Anticommuting sets for eight Majorana fermions with eight couplings

The γᵢ are Hermitian, with γᵢγⱼ + γⱼγᵢ = 2δᵢⱼ, and act on 16 states, of both fermion parities. A string is a Hermitian product such as iγ₁γ₂, and squares to 1. Enclose the lowest eigenvalue E₀ of
  (a) H = −iγ₁γ₇ − 3iγ₂γ₇ − iγ₂γ₈ + 2γ₁γ₃γ₅γ₆ − γ₂γ₄γ₅γ₆ + 2γ₂γ₆γ₇γ₈ − 2γ₃γ₄γ₅γ₇ − 3γ₃γ₄γ₆γ₈
  (b) H = −iγ₁γ₇ + 2iγ₂γ₇ − iγ₂γ₈ − γ₁γ₃γ₅γ₆ + 3γ₂γ₄γ₅γ₆ − 3γ₂γ₆γ₇γ₈ + γ₃γ₄γ₅γ₇ + γ₃γ₄γ₆γ₈

Bounds are rounded outwards (lower ones down, upper ones up). Percentages come from the rounded numbers as printed.

(a) Giving each term its own lowest eigenvalue, E₀ ≥ −15. These terms anticommute:
  iγ₁γ₇ with iγ₂γ₇, γ₁γ₃γ₅γ₆, γ₂γ₆γ₇γ₈, γ₃γ₄γ₅γ₇
  iγ₂γ₇ with iγ₂γ₈, γ₂γ₄γ₅γ₆, γ₃γ₄γ₅γ₇
  iγ₂γ₈ with γ₂γ₄γ₅γ₆, γ₃γ₄γ₆γ₈
  γ₁γ₃γ₅γ₆ with γ₂γ₆γ₇γ₈
  γ₂γ₆γ₇γ₈ with γ₃γ₄γ₅γ₇
A sum Σ aP of mutually anticommuting strings squares to Σ a², so it is at least −√(Σ a²). Splitting the terms into such groups,
  2γ₁γ₃γ₅γ₆ + 2γ₂γ₆γ₇γ₈ ≥ −√(4 + 4) = −2√2
  −iγ₁γ₇ − 3iγ₂γ₇ − 2γ₃γ₄γ₅γ₇ ≥ −√(1 + 9 + 4) = −√14
  −iγ₂γ₈ − 3γ₃γ₄γ₆γ₈ ≥ −√(1 + 9) = −√10
  −γ₂γ₄γ₅γ₆ ≥ −1
and E₀ ≥ −1 − 2√2 − √10 − √14 ≥ −10.7324.

Putting a = ⟨P⟩ gives Σ⟨P⟩² ≤ 1 on any such set. These inequalities can be added with weights, even where the sets overlap. The weighted sets
  2 × {iγ₁γ₇, iγ₂γ₇, γ₃γ₄γ₅γ₇}
  1 × {iγ₂γ₇, iγ₂γ₈, γ₂γ₄γ₅γ₆}
  2 × {iγ₂γ₈, γ₃γ₄γ₆γ₈}
  2 × {iγ₁γ₇, γ₁γ₃γ₅γ₆, γ₂γ₆γ₇γ₈}
add up to 4⟨iγ₁γ₇⟩² + 3⟨iγ₂γ₇⟩² + 3⟨iγ₂γ₈⟩² + 2⟨γ₁γ₃γ₅γ₆⟩² + ⟨γ₂γ₄γ₅γ₆⟩² + 2⟨γ₂γ₆γ₇γ₈⟩² + 2⟨γ₃γ₄γ₅γ₇⟩² + 2⟨γ₃γ₄γ₆γ₈⟩² ≤ 7. By Cauchy–Schwarz, with each squared coupling divided by its coefficient in that sum,
  ⟨H⟩² ≤ 7·(1/4 + 9/3 + 1/3 + 4/2 + 1 + 4/2 + 4/2 + 9/2) = 1267/12,
so E₀ ≥ −10.2754.

For an upper bound, start from the state with γ₁γ₃γ₅γ₆ = −1, γ₂γ₄γ₅γ₆ = γ₃γ₄γ₅γ₇ = γ₃γ₄γ₆γ₈ = 1. With c = cos θ and s = sin θ, U = exp(iθG/2) has U†PU = cP + i·sPG if P anticommutes with G. Apply U in turn for
  G = γ₄γ₅γ₆γ₇, c₁ = 21/29, s₁ = 20/29
  G = iγ₁γ₂γ₃γ₅γ₇γ₈, c₂ = 15/17, s₂ = −8/17
Only products of the fixed strings have nonzero means in the starting state, so ⟨iγ₁γ₇⟩ = ⟨iγ₂γ₈⟩ = 0, ⟨iγ₂γ₇⟩ = s₁ = 20/29, ⟨γ₁γ₃γ₅γ₆⟩ = −c₂ = −15/17, ⟨γ₂γ₄γ₅γ₆⟩ = c₁ = 21/29, ⟨γ₂γ₆γ₇γ₈⟩ = s₂ = −8/17, ⟨γ₃γ₄γ₅γ₇⟩ = c₁c₂ = 315/493, ⟨γ₃γ₄γ₆γ₈⟩ = 1. This gives ⟨H⟩ = −3·(20/29) + 2·(−15/17) − 21/29 + 2·(−8/17) − 2·(315/493) − 3 = −4820/493 ≤ −9.7768.

Hence −10.2754 ≤ E₀ ≤ −9.7768, a gap of 5.1% of the trial energy's depth below the spectrum's mean (at 0). Numerically (uncertified) E₀ ≈ −10.0192, so the lower bound has 51% of the slack. In the numerical ground state the sets have Σ⟨P⟩² ≈ 0.92, 0.97, 1.00, 0.98. Equality in the bound would need, among other things, ⟨γ₂γ₆γ₇γ₈⟩ ≈ −0.68, ⟨γ₃γ₄γ₅γ₇⟩ ≈ 0.68 and ⟨γ₃γ₄γ₆γ₈⟩ ≈ 1.02, where that state has −0.54, 0.60 and 0.98.

(b) Term by term, E₀ ≥ −13. Grouping the terms,
  3γ₂γ₄γ₅γ₆ + 2iγ₂γ₇ − iγ₂γ₈ ≥ −√(9 + 4 + 1) = −√14
  −iγ₁γ₇ + γ₃γ₄γ₅γ₇ − 3γ₂γ₆γ₇γ₈ ≥ −√(1 + 1 + 9) = −√11
  −γ₁γ₃γ₅γ₆ + γ₃γ₄γ₆γ₈ ≥ −2 (term by term)
and E₀ ≥ −2 − √11 − √14 ≥ −9.0583.

The weighted sets
  4 × {iγ₂γ₇, iγ₂γ₈, γ₂γ₄γ₅γ₆}
  1 × {iγ₂γ₈, γ₃γ₄γ₆γ₈}
  2 × {iγ₁γ₇, γ₁γ₃γ₅γ₆, γ₂γ₆γ₇γ₈}
  2 × {iγ₁γ₇, γ₂γ₆γ₇γ₈, γ₃γ₄γ₅γ₇}
add up to 4⟨iγ₁γ₇⟩² + 4⟨iγ₂γ₇⟩² + 5⟨iγ₂γ₈⟩² + 2⟨γ₁γ₃γ₅γ₆⟩² + 4⟨γ₂γ₄γ₅γ₆⟩² + 4⟨γ₂γ₆γ₇γ₈⟩² + 2⟨γ₃γ₄γ₅γ₇⟩² + ⟨γ₃γ₄γ₆γ₈⟩² ≤ 9. By Cauchy–Schwarz,
  ⟨H⟩² ≤ 9·(1/4 + 4/4 + 1/5 + 1/2 + 9/4 + 9/4 + 1/2 + 1) = 1431/20,
so E₀ ≥ −8.4588.

For an upper bound, start from the uniform mixture with γ₂γ₄γ₅γ₆ = γ₃γ₄γ₆γ₈ = −1, γ₂γ₆γ₇γ₈ = 1. Apply U in turn for
  G = γ₄γ₅γ₆γ₇, c₁ = 4/5, s₁ = 3/5
  G = iγ₁γ₂γ₃γ₅γ₇γ₈, c₂ = 24/25, s₂ = 7/25
  G = γ₁γ₂γ₆γ₈, c₃ = 24/25, s₃ = 7/25
  G = γ₂γ₃γ₄γ₆, c₄ = 40/41, s₄ = 9/41
Then ⟨iγ₁γ₇⟩ = c₂s₃ = 168/625, ⟨iγ₂γ₇⟩ = −s₁c₃c₄ = −576/1025, ⟨iγ₂γ₈⟩ = s₄ = 9/41, ⟨γ₁γ₃γ₅γ₆⟩ = s₂ = 7/25, ⟨γ₂γ₄γ₅γ₆⟩ = −c₁c₄ = −32/41, ⟨γ₂γ₆γ₇γ₈⟩ = c₂c₃ = 576/625, ⟨γ₃γ₄γ₅γ₇⟩ = 0, ⟨γ₃γ₄γ₆γ₈⟩ = −c₄ = −40/41. This gives ⟨H⟩ = −168/625 + 2·(−576/1025) − 9/41 − 7/25 + 3·(−32/41) − 3·(576/625) − 40/41 ≤ −7.9740.

Hence −8.4588 ≤ E₀ ≤ −7.9740, a gap of 6.1% of the trial energy's depth below the spectrum's mean (at 0). Numerically E₀ ≈ −8.3723, so the upper bound has 82% of the slack. In the ground state the sets have Σ⟨P⟩² ≈ 0.99, 1.00, 0.99, 0.95. Equality in the bound would need, among other things, ⟨iγ₂γ₇⟩ ≈ −0.53, ⟨γ₃γ₄γ₆γ₈⟩ ≈ −1.06 and ⟨γ₃γ₄γ₅γ₇⟩ ≈ −0.53, where that state has −0.48, −0.98 and −0.47.